Boundary terms in a cluster bound for the pair-hopping model on a chain with pentagons and four sites per cell at n = 5/8

Spin-½ electrons move on an infinite one-dimensional lattice with sites A, B, C and D in each cell. Each cell's bonds, with the far end's cell offset in brackets, are of four types:
  α: A–B
  β: B–C, C–A(1)
  γ: C–D, C–D(1)
  δ: A–B(1)
Coordination numbers are 3 for A and B, 4 for C, and 2 for D.

  H = Σ_bonds [−t T_ij − W P_ij] + Σ_sites U d_i,

with T_ij = Σ_σ (c†_iσ c_jσ + h.c.), n_i = n_i↑ + n_i↓, d_i = n_i↑ n_i↓ and P_ij = c†_i↑ c†_i↓ c_j↓ c_j↑ + h.c. Here t = 1, W = −1 and U = −2. There are n = 5/8 electrons per site, or 5/2 per cell, and e is the ground-state energy per site.

Take the cluster A0 B0 C0 D0 B1, with sites numbered 1 to 5 in that order. Sites are named by position, so B1 is site B of cell 1. Which equalities between the means of equivalent operators raise its lower bound on e most, once the weights of H's own terms are optimized?

Bounds are rounded outwards (lower ones down, upper ones up). Gaps and percentages come from the printed numbers.

Averaging a ground state over the lattice's symmetries keeps its energy and gives equivalent terms equal means. The equivalent sites are A ~ B. So if a cluster operator h has the same total coefficient, for each type of term, as one cell of H − μ Σ n_i, then 4e − 2.5μ = ⟨h⟩, which is at least the lowest level λ of h over all sectors of particle number and Sᶻ. Each bound has its own best μ, and a cluster's means refer to a mixture of the lowest states of h with the right density. The cluster has the bonds α 12, β 23, γ 34, δ 15. Equal weights give
  h = −(T_12 + T_15) − 2(T_23 + T_34) − (4/3)(d_1 + d_2 + d_5) − 2(d_3 + d_4) + (P_12 + P_15) + 2(P_23 + P_34) − μ[(2/3)(n_1 + n_2 + n_5) + (n_3 + n_4)],
and e ≥ −1.7940 at μ ≈ −2.02. The largest sector has 100 states. Some of the means that should agree are (uncertified)
  d_1 0.312, d_2 0.079, d_5 0.015;
  n_1 0.841, n_2 0.595, n_5 0.148.
The optimized weights, at μ = −2.06, round to
  h = −T_12 − 2 T_23 − 2 T_34 − T_15 + P_12 + 2 P_23 + 2 P_34 + P_15 − 1.04 d_1 − 2.14 d_2 − 0.82 d_5 − 2 d_3 − 2 d_4 + 1.34 n_1 + 1.89 n_2 + 0.89 n_5 + 2.06 n_3 + 2.06 n_4.
With 0, 1, 2, … electrons the lowest levels are about 0.00, −0.98, −1.840, −1.840, −1.841, −1.08, −0.49, 1.18, 2.62, 5.56, 8.48. The proved minimum gives e ≥ [−1.8411 − 2.06 × 2.5]/4 ≥ −1.7478. A separate certificate, not shown, has less rounded coefficients, and its own minimum over all particle numbers gives −1.7476.

Upper bounds come from trial states. Uncorrelated sites, filled at random so as to minimize just the on-site terms, have energy −0.625. A BCS state (on-site pair amplitudes up to 0.30, densities that differ by up to 0.20 on equivalent sites) gives e ≤ −1.3169. Matrix-product states of bond dimension 16, 40 and 100 give e ≤ −1.3972, −1.4295 and −1.4391. A gap is the distance from a lower bound to −1.4391, relative to the energy −0.625 + 1.4391 = 0.8141 gained over the uncorrelated sites.

If operators F and G are equivalent in the lattice, a multiple of F − G may be added to h, and the best one forces ⟨F⟩ = ⟨G⟩. We write S_i for the spin at i, X_ij = Σ_σ (c†_iσ c_jσ + h.c.) n_i,−σ, Y_ij = Σ_σ (c†_iσ c_jσ + h.c.)(n_i,−σ − n_j,−σ)² and S_ij = ½ c†_i σ c_j + h.c. (σ being the Pauli matrices). For the five types of operator whose means disagree most, among simple ones on up to three orbitals, imposing just the most violated relation gives
  T_13 − T_35, with mean 0.369: e ≥ −1.7413;
  T_24 − T_14, with mean 0.306: e ≥ −1.7387;
  n_5 T_13 − n_1 T_35, with mean 0.252: e ≥ −1.7439;
  X_31 − X_35, with mean 0.226: e ≥ −1.7417;
  Y_13 − Y_35, with mean 0.210: e ≥ −1.7416.
Each step below makes such trials and keeps the best, reoptimizing all coefficients. An arrow is a translation, and ~ another symmetry.
step | F | G | their sites | ⟨F⟩, ⟨G⟩ before | both after | lower bound | its rise as a share of the starting gap
1 | T_24 | T_14 | B0 D0 ~ A0 D0 | 0.408, 0.102 | 0.218 | −1.7387 | 2.9%
2 | Y_14 | Y_24 | A0 D0 ~ B0 D0 | 0.047, −0.101 | 0.045 | −1.7224 | 5.3%
3 | X_41 | X_42 | D0 A0 ~ D0 B0 | 0.050, −0.059 | 0.031 | −1.7111 | 3.7%
4 | T_13 | T_35 | A0 C0 ~ C0 B1 | 0.501, 0.183 | 0.418 | −1.7062 | 1.6%
5 | S_1·S_4 | S_2·S_4 | A0 D0 ~ B0 D0 | −0.010, −0.067 | −0.034 | −1.6940 | 4.0%
6 | X_12 | X_21 | A0 B0 ~ B0 A0 | 0.234, 0.126 | 0.189 | −1.6888 | 1.7%
7 | X_53 | X_13 | B1 C0 ~ A0 C0 | 0.123, 0.004 | 0.026 | −1.6836 | 1.7%
8 | n_2 n_4 | n_1 n_4 | B0 D0 ~ A0 D0 | 0.227, 0.155 | 0.187 | −1.6813 | 0.7%
9 | d_2 T_14 | d_1 T_24 | B0 A0 D0 ~ A0 B0 D0 | 0.056, 0.016 | 0.035 | −1.6794 | 0.6%
10 | X_14 | X_24 | A0 D0 ~ B0 D0 | 0.035, −0.009 | 0.004 | −1.6774 | 0.6%
11 | P_13 | P_35 | A0 C0 ~ C0 B1 | 0.085, 0.022 | 0.058 | −1.6760 | 0.5%
12 | S_1·S_24 | S_2·S_14 | A0 B0 D0 ~ B0 A0 D0 | −0.007, −0.043 | −0.028 | −1.6733 | 0.9%

At step 2 the largest mismatch, 0.332 between T_13 and T_35, would have gained 0.0054, against 0.0163 for the one kept.

Optimizing the weights of H's terms imposes 4 relations and gives −1.7476. Whole families, with R_kij = c†_k↑ c†_k↓ (c_i↓ c_j↑ + c_j↓ c_i↑) + h.c., add to that:
family | more relations | lower bound | share of that gap closed
+ S_i·S_j | 2 | −1.7322 | 5.0%
+ T_ij | 2 | −1.7333 | 4.6%
+ X_ij | 6 | −1.7386 | 2.9%
+ n_k T_ij | 2 | −1.7414 | 2.0%
+ S_k·S_ij | 2 | −1.7415 | 2.0%
+ Y_ij | 2 | −1.7416 | 1.9%
+ n_k S_i·S_j | 2 | −1.7421 | 1.8%
+ R_kij | 2 | −1.7453 | 0.7%
+ d_k T_ij | 2 | −1.7461 | 0.5%
+ n_i d_j | 6 | −1.7462 | 0.5%
+ n_i n_j | 2 | −1.7471 | 0.2%
+ d_k S_i·S_j | 2 | −1.7474 | 0.1%
+ the families on up to two orbitals together | 24 | −1.6726 | 24%
+ the families on up to three orbitals together | 36 | −1.6652 | 27%
The first eight families' largest mismatches at the optimized weights are S_1·S_4 −0.001 against S_2·S_4 −0.070; T_13 0.346 against T_35 −0.023; X_31 0.179 against X_35 −0.047; n_5 T_13 0.173 against n_1 T_35 −0.079; S_5·S_13 −0.001 against S_1·S_35 −0.066; Y_13 0.180 against Y_35 −0.030; n_2 S_1·S_4 0.002 against n_1 S_2·S_4 −0.031; R_135 0.067 against R_513 −0.017.
The families P_ij and d_i d_j, with four relations in all, gain next to nothing alone and have no row. The last row took 0.4 s from a warm start, and the twelve chosen relations reach 90% of its gain over their starting point.

The gap 0.2261 of the best bound splits among the terms of H by the difference of their uncertified means:
term | coefficient per site | mean in the bound | in the best trial state | part of the gap
d_i on A and B | −1 | 0.1156 | 0.1611 | −0.046
d_i on C | −0.5 | 0.3458 | 0.4117 | −0.033
d_i on D | −0.5 | 0.0356 | 0.0504 | −0.007
T_ij on α bonds | −0.25 | 0.6459 | 0.5231 | 0.031
P_ij on α bonds | 0.25 | −0.0271 | −0.0838 | −0.014
T_ij on β bonds | −0.5 | 0.9817 | 0.6147 | 0.184
P_ij on β bonds | 0.5 | −0.0568 | −0.2090 | −0.076
T_ij on γ bonds | −0.5 | 0.8637 | 0.5331 | 0.165
P_ij on γ bonds | 0.5 | −0.0726 | −0.1456 | −0.037
T_ij on δ bonds | −0.25 | 0.7984 | 0.5125 | 0.071
P_ij on δ bonds | 0.25 | −0.0145 | −0.0642 | −0.012

Result: −1.6652 ≤ e ≤ −1.4391, a gap of 28%. The lower bound comes from adding the families on up to three orbitals together, by a separate certificate that is not shown. The best mean-field energy found, −1.3169, is too high by 0.1222 to 0.3483.